Combining N-representability conditions on a budget: the π electrons of maleic anhydride with its C5–O6 bond stretched to 1.40 Å

Maleic anhydride (C₄H₂O₃, SMILES O=C1C=CC(=O)O1, with its heavy atoms numbered from the left), with its C5–O6 bond stretched from 1.19 to 1.40 Å. Bond lengths in Å: O1–C2 1.19; C3–C4 1.33. We keep 8 electrons in 7 localized RHF/6-31G orbitals, and freeze the other 42. Filled in the mean field: 1 = p(O7), 2 = π(O1–C2), 3 = π(C3–C4), 4 = π(C5–O6). Empty: 5 = π*(C5–O6), 6 = π*(C3–C4), 7 = π*(O1–C2).

H = Σ h_pq E_pq + ½ Σ (pq|rs)(E_pq E_rs − δ_qr E_ps), where E_pq = a_p†a_q + b_p†b_q, and a and b annihilate up and down electrons. Our bounds are for this finite model, defined by these rounded integrals, with h_pq = h_qp, (pq|rs) = (qp|rs) = (rs|pq) and all others zero. Repulsion integrals under 15 were replaced by their mean field. All energies are in millihartree.
h11 = −2811, h22 = −2385, h33 = −2221, h44 = −2222, h55 = −2124, h66 = −1876, h77 = −2136, h12 = −62, h13 = −59, h14 = −54, h15 = 89, h17 = −68, h23 = −51, h24 = 17, h25 = 17, h26 = 11, h27 = 133, h34 = −44, h35 = −90, h36 = −8, h37 = 72, h45 = −132, h46 = −12, h47 = −26, h56 = 39, h57 = 3, h67 = 85
(11|11) = 703, (11|22) = 261, (11|33) = 229, (11|44) = 244, (11|55) = 341, (11|66) = 220, (11|77) = 330, (22|22) = 578, (22|33) = 209, (22|44) = 139, (22|55) = 172, (22|66) = 211, (22|77) = 518, (33|33) = 432, (33|44) = 199, (33|55) = 257, (33|66) = 453, (33|77) = 248, (44|44) = 569, (44|55) = 459, (44|66) = 198, (44|77) = 160, (55|55) = 517, (55|66) = 251, (55|77) = 203, (66|66) = 499, (66|77) = 248, (77|77) = 545
(15|15) = 44, (17|17) = 34, (27|27) = 156, (35|35) = 19, (36|36) = 132, (45|45) = 139
(11|15) = −106, (11|17) = 95, (11|27) = −52, (11|35) = 24, (11|37) = −19, (11|45) = 56, (11|57) = −31, (22|15) = −24, (22|17) = −45, (22|25) = 27, (22|26) = −39, (22|27) = 94, (22|36) = 31, (22|37) = −40, (22|45) = 24, (22|47) = 26, (33|26) = 22, (33|27) = −41, (33|35) = −34, (33|37) = 30, (33|45) = 43, (33|46) = −24, (33|56) = 15, (44|15) = 44, (44|17) = 19, (44|25) = −22, (44|27) = −20, (44|35) = 38, (44|36) = −27, (44|45) = −114, (44|46) = 43, (44|47) = −26, (55|15) = 40, (55|17) = 31, (55|25) = −24, (55|27) = −29, (55|34) = 28, (55|35) = 51, (55|36) = −38, (55|45) = 28, (55|46) = 25, (66|26) = 24, (66|27) = −38, (66|35) = −41, (66|37) = 36, (66|45) = 38, (66|46) = −27, (66|56) = 17, (77|15) = −33, (77|17) = −39, (77|23) = 23, (77|25) = 18, (77|26) = −29, (77|36) = 37, (77|37) = −45, (77|45) = 30, (77|47) = 25
(12|27) = −25, (14|45) = 24, (15|17) = −21, (23|27) = −16, (23|36) = 15, (27|67) = −17, (34|36) = −16, (36|56) = −28, (36|67) = 25, (45|46) = −19, (45|56) = 16

What is the best lower bound on the energy E of the lowest singlet that we can find, if the conditions that we add to P, Q and G may cost 2000 in all? The variational 2-RDM (two-electron reduced density matrix) lower bound, or bootstrap, is a semidefinite program. Its unknowns are the one- and two-body moments (expectation values), and it minimizes ⟨H⟩ under conditions that the true state meets. The moments that it finds, the minimizer, need not be those of any state. They can be taken real, and averaged over spin rotations. We start with the sum rules ⟨N⟩ = 8, ⟨E_pq N⟩ = 8⟨E_pq⟩ and ⟨S²⟩ = 0, and with ⟨O†O⟩ ≥ 0 for every O that removes two electrons (the P condition), adds two (Q) or moves one (G).

For orbital 1, say, α1 = a1†a1, β1 = b1†b1, α1′ = 1 − α1, n1 = E11, m1 = 2 − n1, and d1 projects on double occupation. A configuration lists the number of electrons in each orbital. The upper bound comes from a truncated configuration-interaction (CI) trial state, here multireference CISD (up to two electrons moved from 2222000, 2220200 or 2202020), at −11957.835. Its main configurations, with their weights rounded down, are 2222000 88.0%, 2220200 3.7%, 2202020 3.1%, 2022002 2.7%, 2221100 0.70%, 2220110 0.24%. We build several such states with the help of full CI, which is affordable here, and pick one with a small error. Full CI also guides the search, by showing how much is left to gain. Numbers are computed in floating point unless they are called proved. Proved bounds are rounded outwards. Unproved energies and gains can be off by 1 in their last digit, as we round them so that they add up. Working uses the printed numbers, an expectation value given without working uses the unrounded moments, and a 0 may be a small number rounded.

P, Q and G give −11963.922, which leaves a gap of 6.087. We show a few of the moments, rounded, in units of 10⁻⁴. We mostly pick ones that differ a lot from the trial state's, or that a test below depends on.
moment | meaning | trial state | minimizer
d6 | π*(C3–C4) doubly occupied | 356 | 397
m2m3 | holes in π(O1–C2) times holes in π(C3–C4) | 44 | 552
m2n6 | holes in π(O1–C2) times electrons in π*(C3–C4) | 56 | 562
m2n7 | holes in π(O1–C2) times electrons in π*(O1–C2) | 1203 | 1337
m3n7 | holes in π(C3–C4) times electrons in π*(O1–C2) | 63 | 594
E76 | an electron from π*(C3–C4) to π*(O1–C2) | −133 | −221
E72² | a pair from π(O1–C2) to π*(O1–C2) | −3328 | −3468
Against the trial state, the minimizer changes the terms of H that move no electrons by +22.22. Among the others, it saves most on moving a pair from π(O1–C2) to π*(O1–C2) (−2.19), then a pair from π(C5–O6) to π*(C5–O6) (−2.13), then a pair from π(C3–C4) to π*(C3–C4) (−2.12).
With K = n5 + n6 + n7 electrons excited, ⟨K(K − 1)⟩/⟨K⟩ would be 1 for double excitations alone. It is 1.08 in the trial state and 1.76 in the minimizer, whose excitations come in larger bunches.

Erdahl's T1 condition is ⟨O†O + OO†⟩ ≥ 0 for any sum O of products of three annihilators. The three-body terms cancel. T2 is like T1, but for products of a creator followed by two annihilators. The negative eigenvalues of the whole T1 matrix, over spin orbitals, add up to −2702 in those units, with most weight on products of the orbitals 267 (8%), 345 (8%), 356 (7%) and 367 (6%). Those of T2 add up to −12318, led by 6†45 (3%), 7†45 (2%), 6†36 (2%) and 5†56 (2%).

To find the numbered tests, we scan thousands of simple inequalities at the minimizer, and pick a few that it breaks, favouring short ones with a large estimated gain.

(1) This tests the amplitude for moving an electron from π*(C3–C4) to π*(O1–C2) with the T2 operators u = b6†a6a7 and v = b7†a6a7, writing (u,v) for ⟨u†v + vu†⟩.
(u,u) = ⟨α6β6′α7 + α6′β6α7′⟩ = ⟨β6 − α6β6 + α6α7 − β6α7⟩ = 460 − 397 + 130 − 143 = 50
(v,v) = ⟨α6α7β7′ + α6′α7′β7⟩ = ⟨β7 + α6α7 − α6β7 − α7β7⟩ = 392 + 130 − 143 − 341 = 38
(u,v) = ⟨b7†b6 − b7†b6α6 − b7†b6α7⟩ = −110 − (−25) − (−15) = −70
For O = u + v, (O,O) = 50 + 38 + 2(−70) = −52, which is impossible. The trial state gives 24.2.

(2) This tests the amplitude for moving an electron from π*(C5–O6) to π*(O1–C2) with the T1 operators u = a2a6a7, v = a3a6a7 and w = a2a5a6.
(u,u) = ⟨α2α6α7 + α2′α6′α7′⟩ = ⟨α2′ − α2′α6 − α2′α7 + α6α7⟩ = 358 − 144 − 338 + 130 = 6
(v,v) = ⟨α3α6α7 + α3′α6′α7′⟩ = ⟨α3′ − α3′α6 − α3′α7 + α6α7⟩ = 423 − 402 − 150 + 130 = 1
(w,w) = ⟨α2α5α6 + α2′α5′α6′⟩ = ⟨α2′ − α2′α5 − α2′α6 + α5α6⟩ = 358 − 78 − 144 + 75 = 211
(u,v) = ⟨−a3†a2 + a3†a2α6 + a3†a2α7⟩ = −38 + 21 + 0 = −17
(u,w) = ⟨a7†a5α2′ − a7†a5α6⟩ = 19 − (−60) = 79
(v,w) = ⟨−a3†a7†a5a2⟩ = −1
For O = 4u + 2v − w, (O,O) = 16(6) + 4(1) + 211 + 16(−17) − 8(79) − 4(−1) = −589, which is impossible. The trial state gives 255. Mixing in 589/844 ≈ 70% of the trial state would repair it, so alone it can close at most that much of the gap.

(3) This tests the amplitude for moving an electron from π(O1–C2) to π(C3–C4) with the T1 operators u = b2a6a7, v = b3a6a7 and w = a2b5a7.
(u,u) = ⟨β2α6α7 + β2′α6′α7′⟩ = ⟨β2′ − β2′α6 − β2′α7 + α6α7⟩ = 358 − 137 − 331 + 130 = 20
(v,v) = ⟨β3α6α7 + β3′α6′α7′⟩ = ⟨β3′ − β3′α6 − β3′α7 + α6α7⟩ = 423 − 401 − 147 + 130 = 5
(w,w) = ⟨α2β5α7 + α2′β5′α7′⟩ = ⟨α2′ − α2′β5 − α2′α7 + β5α7⟩ = 358 − 74 − 338 + 98 = 44
(u,v) = ⟨−b3†b2 + b3†b2α6 + b3†b2α7⟩ = −38 + 15 + (−7) = −30
(u,w) = ⟨−a6†b2†b5a2⟩ = 28
(v,w) = ⟨−a6†b3†b5a2⟩ = 8
For O = 2u + 2v − w, (O,O) = 4(20) + 4(5) + 44 + 8(−30) − 4(28) − 4(8) = −240, which is impossible. The trial state gives 49.

(4) This tests the amplitude for moving an electron from π*(C3–C4) to π*(O1–C2) with the T2 operators u = b6†a6a7, v = b7†a6a7 and w = b7†a3a6.
(u,u) = ⟨α6β6′α7 + α6′β6α7′⟩ = ⟨β6 − α6β6 + α6α7 − β6α7⟩ = 460 − 397 + 130 − 143 = 50
(v,v) = ⟨α6α7β7′ + α6′α7′β7⟩ = ⟨β7 + α6α7 − α6β7 − α7β7⟩ = 392 + 130 − 143 − 341 = 38
(w,w) = ⟨α3α6β7′ + α3′α6′β7⟩ = ⟨α6 − α3′α6 + α3′β7 − α6β7⟩ = 460 − 402 + 147 − 143 = 62
(u,v) = ⟨b7†b6 − b7†b6α6 − b7†b6α7⟩ = −110 − (−25) − (−15) = −70
(u,w) = ⟨a7†b7†b6a3⟩ = −5
(v,w) = ⟨−a7†a3α6 + a7†a3β7⟩ = −(−22) + 12 = 34
For O = 2u + 2v − w, (O,O) = 4(50) + 4(38) + 62 + 8(−70) − 4(−5) − 4(34) = −262, which is impossible. The trial state gives 111.

T2′ extends T2 by letting each of its two squares add its own single annihilators, on any of the same orbitals, to O. Braces limit O to some orbitals. Three sets in braces give the orbitals for each of O's three factors. Doublet or quartet limits O to that spin. We can ask that a few orbitals have a positive reduced density matrix, with only the electron numbers and spins that the other orbitals can complete. Its higher moments are new unknowns, shared with any other condition on those orbitals.
A condition's cost is its number of Lagrange multipliers: one for an equation or inequality, and r(r + 1)/2 for each spin block with r rows, which makes 3724 for P, Q and G. Its least eigenvalue is that of its matrix at the current minimizer, in the moments' units, with a row for each distinct product of operators. Its gain is the rise in the bound when we add it and solve again. A density matrix has a row for each allowed state. Higher moments are chosen to make the least eigenvalue as large as possible, even where kept conditions share them.
These are the candidates, each tried on its own. Some come from the tests. The others are of types drawn at random, with any orbitals picked from many choices for a large estimated gain, at this minimizer or at the one with another candidate added.
condition | cost | least eigenvalue | gain
(a) (2) alone | 1 | – | 0.069
(b) T2 on {6,7} | 39 | −26 | 0.095
(c) T1 on {3,5}{3,5,6}{2,4,5,6,7} | 583 | −57 | 1.006
(d) quartet T1 | 630 | −50 | 0.923
(e) doublet T2 on {5,6,7}†{2,7}{2,5,6,7} | 666 | −68 | 0.359
(f) T2′ on {3,4,5}†{3,5,6}{3,5,6} | 675 | −37 | 0.320
(g) density matrix of {3,4,5,6} | 902 | −1.5 | 1.075
(h) T2 on {3,5,6,7}†{6,7}{2,3,6} | 1200 | −72 | 0.711

Do the gains add? We try some pairs.
conditions | cost | sum of their gains | gain together
(a) and (b) | 40 | 0.164 | 0.157
(a) and (c) | 584 | 1.075 | 1.017
(a) and (d) | 631 | 0.992 | 0.923
(a) and (e) | 667 | 0.428 | 0.392
(a) and (h) | 1201 | 0.780 | 0.711
(b) and (c) | 622 | 1.101 | 1.167
(b) and (d) | 669 | 1.018 | 0.929
(b) and (h) | 1239 | 0.806 | 0.711
(c) and (e) | 1249 | 1.365 | 1.176
(d) and (e) | 1296 | 1.282 | 1.062
(d) and (f) | 1305 | 1.243 | 1.270
(e) and (f) | 1341 | 0.679 | 0.685
Of these pairs, (d) and (e) overlap most, by 0.220. (b) and (c) help each other most, by 0.066.

These are all the combinations that fit the budget and leave no room for another candidate.
conditions | cost | sum of their gains | gain together
(a), (b), (c), (d) and (e) | 1919 | 2.452 | 1.600
(a), (b), (c), (d) and (f) | 1928 | 2.413 | 1.700
(a), (b), (c), (e) and (f) | 1964 | 1.849 | 1.415
(a), (b), (c) and (g) | 1525 | 2.245 | 1.749
(a), (b), (c) and (h) | 1823 | 1.881 | 1.534
(a), (b), (d) and (g) | 1572 | 2.162 | 1.817
(a), (b), (d) and (h) | 1870 | 1.798 | 1.307
(a), (b), (e) and (g) | 1608 | 1.598 | 1.513
(a), (b), (e) and (h) | 1906 | 1.234 | 0.794
(a), (b), (f) and (g) | 1617 | 1.559 | 1.302
(a), (b), (f) and (h) | 1915 | 1.195 | 0.952
(a), (d), (e) and (f) | 1972 | 1.671 | 1.401
We keep (a), (b), (d) and (g). Adding up the separate gains would have chosen (a), (b), (c), (d) and (e), and lost 0.217.

The gap is now 4.270. What is still wrong with the minimizer?
moment | meaning | trial state | minimizer
d7 | π*(O1–C2) doubly occupied | 302 | 337
m2n7 | holes in π(O1–C2) times electrons in π*(O1–C2) | 1203 | 1313
m3n7 | holes in π(C3–C4) times electrons in π*(O1–C2) | 63 | 614
n6n7 | electrons in π*(C3–C4) times electrons in π*(O1–C2) | 55 | 599
E72² | a pair from π(O1–C2) to π*(O1–C2) | −3328 | −3464
Against the trial state, the minimizer changes the terms of H that move no electrons by +14.76. Among the others, it saves most on moving a pair from π(O1–C2) to π*(O1–C2) (−2.12), then a pair from π(C5–O6) to π*(C5–O6) (−1.43), then an electron from π(C5–O6) to π*(C5–O6) (−1.39).
⟨K(K − 1)⟩/⟨K⟩ is 1.67, against 1.08 in the trial state.

The negative eigenvalues of T1 add up to −929, led by 367 (7%), 237 (7%), 247 (6%) and 267 (6%). Those of T2 add up to −6441, led by 7†27 (4%), 6†36 (3%), 2†27 (3%) and 3†36 (3%).

(5) This tests the amplitude for moving an electron from π(C3–C4) to π*(O1–C2) with the T1 operators u = a2a7b7, v = a2b3a7 and w = a1b1a2.
(u,u) = ⟨α2α7β7 + α2′α7′β7′⟩ = ⟨α2′ − α2′α7 − α2′β7 + α7β7⟩ = 345 − 333 − 324 + 337 = 25
(v,v) = ⟨α2β3α7 + α2′β3′α7′⟩ = ⟨α7 + α2′β3′ − α2′α7 − β3′α7⟩ = 374 + 140 − 333 − 152 = 29
(w,w) = ⟨α1β1α2 + α1′β1′α2′⟩ = ⟨1 − α1′ − β1′ − α2′ + α1′β1′ + α1′α2′ + β1′α2′⟩ = 10000 − 60 − 60 − 345 + 43 + 24 + 26 = 9628
(u,v) = ⟨b7†b3α2′ − b7†b3α7⟩ = −15 − 12 = −27
(u,w) = ⟨a7†b7†b1a1⟩ = −374
(v,w) = ⟨−a7†b3†b1a1⟩ = −9
For O = 20u + 15v + w, (O,O) = 400(25) + 225(29) + 9628 + 600(−27) + 40(−374) + 30(−9) = −5277, which is impossible. The trial state gives 8655.

(6) This tests the amplitude for moving an electron from π*(C3–C4) to π*(O1–C2) with the T2 operators u = b7†a6a7, v = b6†a6a7 and w = b7†a2a6.
(u,u) = ⟨α6α7β7′ + α6′α7′β7⟩ = ⟨β7 + α6α7 − α6β7 − α7β7⟩ = 374 + 145 − 154 − 337 = 28
(v,v) = ⟨α6β6′α7 + α6′β6α7′⟩ = ⟨β6 − α6β6 + α6α7 − β6α7⟩ = 424 − 382 + 145 − 154 = 33
(w,w) = ⟨α2α6β7′ + α2′α6′β7⟩ = ⟨α6 − α2′α6 + α2′β7 − α6β7⟩ = 424 − 150 + 324 − 154 = 444
(u,v) = ⟨b7†b6 − b7†b6α6 − b7†b6α7⟩ = −81 − (−33) − (−18) = −30
(u,w) = ⟨−a7†a2α6 + a7†a2β7⟩ = −(−4) + 44 = 48
(v,w) = ⟨a7†b7†b6a2⟩ = 27
For O = 8u + 7v − w, (O,O) = 64(28) + 49(33) + 444 + 112(−30) − 16(48) − 14(27) = −653, which is impossible. The trial state gives 885.

Leaving out each addition in turn would lose 0.000, 0.015, 0.515 and 0.888. So (2) could now be dropped. For comparison, P, Q and G would leave 2.193 with all of T1 at a cost of 6958, or 0.891 with all of T2′ at a cost of 74781.

For the conditions that we kept, the Lagrange multipliers write H as a constant plus terms with nonnegative expectation values (a sum-of-squares certificate, too long to print). Rounding them and the trial state, checking in exact arithmetic and rounding the result outwards proves −11962.105 ≤ E ≤ −11957.834.
Evaluating the certificate in the trial state shows where the remaining gap is, rounded so as to add up: 0.521 in P, 0.837 in Q, 2.324 in G, 0.040 in T2 on {6,7}, 0.238 in quartet T1 and 0.310 in the density matrix of {3,4,5,6}. The other condition has under 0.001. Full CI gives −11958.599, so 0.764 of the gap is the trial state's own error.